Error bounds on the number of promoted electrons in 3-borylaniline

3-Borylaniline, C₆H₈BN, is the planar ring C(NH₂)–CH–C(BH₂)–CH–CH–CH, numbered 1 to 6 in that order, with N7 on C1 and B8 on C3. The ring atoms lie on a circle in the yz plane, with z pointing from its centre to C1 and numbers increasing from +z towards +y, and outside bonds are radial (120° angles within substituents). It has C1–C2 = 1.41, C2–C3 = 1.41, C3–C4 = 1.41, C4–C5 = 1.40, C5–C6 = 1.40, C6–C1 = 1.41, C1–N7 = 1.38, C3–B8 = 1.54, N–H = 1.01, C–H = 1.09 and B–H = 1.19 Å. Ĥ is the Coulomb Hamiltonian of 8 π electrons (48 more are frozen) in 8 orbitals: π₁² π₂² π₃² π₄² of Hartree–Fock (RHF) in cc-pVDZ, and the 4 virtual π combinations closest to the STO-3G space. Its rounded integrals define a finite-basis problem, not the continuum one. Energies are in mEh, with totals counted from E(RHF) = −311.010 Eh. The Fock levels are π₁ −531 (31% on N7), π₂ −442 (39% on N7), π₃ −339 (26% on C6), π₄ −283 (26% on C4), π₅ 158 (50% on B8), π₆ 256 (29% on C5), π₇ 322 (37% on B8) and π₈ 486 (23% on C3). Percentages are uncertified weights of orbitals on atoms and, below, of vectors in excitations i → a of the RHF determinant (only the largest are listed).

ψ is the lowest of 1764 ¹A′ states (in Cs), and A is the number of promoted electrons, the total occupation of the orbitals that RHF leaves empty. Operators are projected on these states. Atomic orbitals are the valence STO-3G functions, projected on the active orbitals and Löwdin-orthogonalized. Enclose ⟨A⟩ in ψ from the means E, a and standard deviations σ, Δ of Ĥ, A in trial states φ: configuration interaction with at most a given number of unpaired electrons, the seniority. A sharp floor under the second level may be used. Bounds are rounded outwards. Widths are taken from the printed bounds; other table entries, intermediate steps and diagnostics use unrounded values.

As an exception, ratios quoted in the text come from the printed numbers. Bounds on sin θ are rounded up, and the worst-case cos θ down.

The one-electron matrix of A has the rounded eigenvalues 0 (×4), 1 (×4). Filling the unrounded ones from either end with 4 pairs gives A₋ = 0 ≤ A ≤ A₊ = 8. The determinant is an eigenstate of A, with Δ = 0, and its σ² = 226² is 8.1% π₃ π₄ → π₅ π₆, 6.9% π₄² → π₆² and 5.5% π₃ π₄ → π₆ π₇. The second ¹A′ level (53% π₄ → π₅), rounded down, is β = 154. A verified Cholesky factorization of Ĥ − β plus a rank-one term proves that only ψ lies below it (this step needs the whole matrix, and is not timed below).

Write ψ = φ cos θ + χ sin θ, with χ ⊥ φ. Any admixture of levels above β adds to the spread of φ's energy, so (Temple, Eckart) tan θ ≤ σ/(β − E), which for seniority 2 is 177.5/(154 + 29.8): at worst, sin θ = 0.6947 and cos θ = 0.7192. If B ⪰ 0 has mean b in φ, Cauchy–Schwarz gives ⟨B⟩ ≥ ⟨ψ|B|φ⟩²/b ≥ (b cos θ − Δ sin θ)²/b for a positive bracket (Weinhold). Here a = 0.071 and Δ = 0.3730. For B = A the bracket is 0.071×0.7192 − 0.3730×0.6947 = −0.208, which adds nothing to A₋. For B = 8 − A the bracket is 7.929×0.7192 − 0.3730×0.6947 = 5.443, so ⟨A⟩ ≤ 8 − 5.443²/7.929 ≈ 4.27.

The same steps for each trial state, with the milliseconds taken to find it, give:
φ | dimension | ms | E | σ | a | Δ | sin θ ≤ | lower | upper
RHF | 1 | <0.1 | 0.0 | 226 | 0.000 | 0 | 0.826 | A₋ | 5.46
seniority 0 | 70 | 0.5 | −17.0 | 199 | 0.033 | 0.256 | 0.759 | A₋ | 4.87
seniority 2 | 630 | 24 | −29.8 | 177 | 0.071 | 0.373 | 0.695 | A₋ | 4.27
seniority 4 | 1470 | 320 | −63.9 | 33.6 | 0.174 | 0.577 | 0.153 | 0.04 | 0.53
seniority 6 | 1750 | 570 | −64.5 | 7.67 | 0.180 | 0.587 | 0.0351 | 0.140 | 0.231

Every other configuration has A ≥ 1, so the RHF determinant has a weight of at least 0.769 in ψ. The width at seniority 6 is 51% of 0.180, the distance from RHF's 0 to the uncertified true 0.180.

Diagonalization (uncertified) gives E₀ = −64.54 and ⟨A⟩ = 0.1800, and locates the slack. For some of the trial states, the table compares the bound on sin θ that an exact E₀ would allow with the true value, and then shows what the error χ is made of and how much it changes ⟨A⟩:
φ | E − E₀ | Eckart's √((E − E₀)/(β − E₀)) | true sin θ | χ | cosine of χ and (A − a)φ | linear term, sin 2θ ⟨χ, Aφ⟩ | ⟨A⟩ − a
seniority 2 | 35 | 0.40 | 0.21 | 95% doubles | 0.15 | 0.022 | 0.11
seniority 4 | 0.64 | 0.054 | 0.020 | 62% quadruples | 0.18 | 0.0042 | 0.0056
seniority 6 | 0.027 | 0.012 | 0.0036 | 97% quadruples | 0.049 | 0.00021 | 0.00026

At seniority 4, the bound on sin θ is 7.7 times the truth: it allows for an error only 219 above E₀, while the root-mean-square excitation is 1660. For seniority 4, (A − a)φ is 83% doubles and χ mainly quadruples, and taking the two as parallel overstates the linear term 5.6-fold.

With seniority 6's sin θ ≤ 0.0351, other observables are bounded too:
observable | range | RHF | a | Δ | lower | upper
C3–C4 π bond order, ½(u†v + v†u) summed over spin, for their atomic p_x orbitals u and v | [−1, 1] | 0.619 | 0.587 | 0.465 | 0.552 | 0.620
C1–C2 spin correlation, the scalar product of the π spins on the two atoms | [−0.75, 0.25] | −0.145 | −0.207 | 0.376 | −0.234 | −0.180